Classical spins with pseudo-dipolar terms on the trillium lattice, with J₁ and P₂

The infinite trillium lattice has sites (2,1,−1), (0,0,0), (−1,2,1), (1,−1,2), repeated with periods (4,0,0), (0,4,0) and (0,0,4), with metric R² = x² + y² + z². Each site has a classical unit vector S in three dimensions, and each pair of class 1 has the energy J₁ S·S′ and each pair of class 2 has the energy P₂(n·S)(n·S′). For the separation (x, y, z) from S to S′, n is the shortest integer vector along it.

class | R² | example | pairs per site
1 | 6 | (2,1,−1) to (0,0,0) | 3
2 | 14 | (0,0,0) to (3,2,1) | 6

Bound the ground-state energy per site, E₀, for (J₁, P₂) = (3, −1), (−2, −1), (3, 1) and (2, 1).

Decimal bounds are rounded outwards (lower ones down, upper ones up). Gaps come from the printed bounds.

The Luttinger–Tisza method relaxes |S| = 1 on every site to ⟨|S|²⟩ = 1 on average. The energy is then a quadratic form in Fourier modes, so E₀ ≥ min λ(k), where λ is the lowest eigenvalue of Λ = ½ Σ M e^(ik·r), summed over the separations r from one sublattice to another, with M the matrix of a bond S·MS′. Here k·r = ux + vy + wz, and the sublattices are those of (0,0,0), (1,−1,2), (2,1,−1) and (−1,2,1). The entries of Λ are too long to list.

Symmetric points of the zone, with some exact eigenvalues, are:
k₁ = (0°, 0°, 0°): −J₁ − 24P₂, −J₁ − 6P₂ (×2), −J₁ − 2P₂ (×3), and six more
k₂ = (45°, 0°, 0°)
k₃ = (45°, 45°, 0°): 4P₂ − J₁ (×2), and ten more
k₄ = (45°, 45°, 45°): 8P₂ (×4), and eight more

For (3, −1), the largest singular value of M is 3 in class 1 and 14 in class 2, so term by term E₀ ≥ −3·3 − 6·14 = −93.
In floating point, λ = −21.2337, −18.1377, −22.7883, −8 at the symmetric points. The least found is −23.2528, at k = (27°, 0°, 0°). A grid of N steps along each reciprocal period misses at most B(2π/N)²/8, where B sums bounds on Λ's second derivatives in those phases. With B = 675/8, the grids N = 8, 64, 8192 (refined only where needed, in interval arithmetic) have the least λ = −23.0119, −23.2517, −23.25278, and so prove E₀ ≥ −29.6, −23.36, −23.2528, in 30 s. The eigenvector there is elliptical, with axis ratio 0.62 on the first sublattice.
Noncoplanar spins, optimized in the 12-site cell with periods (4,0,0), (0,4,0), (0,0,12) (directions not listed), have energies per site, coupling by coupling, of (−1.16160, −21.88697) and E ≤ −23.0485. So −23.2528 ≤ E₀ ≤ −23.0485. Relative to the size of the upper bound, the gaps were 303% (terms) and 0.89% (Luttinger–Tisza).

For (−2, −1), the largest singular value of M is 2 in class 1 and 14 in class 2, so term by term E₀ ≥ −3·2 − 6·14 = −90.
Here λ = −35.4008, −14.5239, −19.0997, −8 at the symmetric points. The least found is −35.4035, at k = (0.3°, 0.3°, 0.3°). With B = 333/4, the grids N = 8, 64, 8192 have the least λ = −35.4008, −35.4008, −35.4035, and so prove E₀ ≥ −41.9, −35.502, −35.4036, in 10 s.
Noncoplanar spins with periods (4,0,0), (0,4,0), (0,0,4), pointing along [−230,−1973,−230] at (0,0,0); [230,−1973,230] at (3,2,1); [−230,−1973,230] at (1,3,2); [230,−1973,−230] at (2,1,3), have energies (−5.7883, −29.6124) and E ≤ −35.4007. So −35.4036 ≤ E₀ ≤ −35.4007. The gaps were 154% (terms) and 0.0082% (Luttinger–Tisza).

For (3, 1), the largest singular value of M is 3 in class 1 and 14 in class 2, so term by term E₀ ≥ −3·3 − 6·14 = −93.
Here λ = −27, −14.6807, −25.5639, −10.9282 at the symmetric points. The least found is −27, at k₁. With B = 675/8, the grids N = 8, 64, 8192 each have the least λ = −27, and so prove E₀ ≥ −33.6, −27.11, −27.0001, in 6 s.
Noncoplanar spins with periods (4,0,0), (0,4,0), (0,0,4), pointing along [1,1,1] at (0,0,0); [−1,1,−1] at (3,2,1); [−1,−1,1] at (1,3,2); [1,−1,−1] at (2,1,3), have energies (−3, −24) and E = −27. So −27.0001 ≤ E₀ ≤ −27. The gaps were 244% (terms) and 0.00037% (Luttinger–Tisza, all from the grid and rounding).

For (2, 1), the largest singular value of M is 2 in class 1 and 14 in class 2, so term by term E₀ ≥ −3·2 − 6·14 = −90.
Here λ = −26, −14.5239, −26.4705, −10.9282 at the symmetric points. The least found is −26.9985, at k = (29.8°, 29.8°, 0°). With B = 333/4, the grids N = 8, 64, 8192 have the least λ = −26.9040, −26.9980, −26.99846, and so prove E₀ ≥ −33.4, −27.099, −26.9985, in 30 s. The eigenvector there would need |S|² = (0.76, 0.76, 1.24, 1.24) on the sublattices.
Noncoplanar spins, optimized in the 8-site cell with periods (4,0,0), (0,4,4), (0,4,−4) (directions not listed), have energies (1.82449, −28.29498) and E ≤ −26.4704. So −26.9985 ≤ E₀ ≤ −26.4704. The gaps were 240% (terms) and 2.0% (Luttinger–Tisza).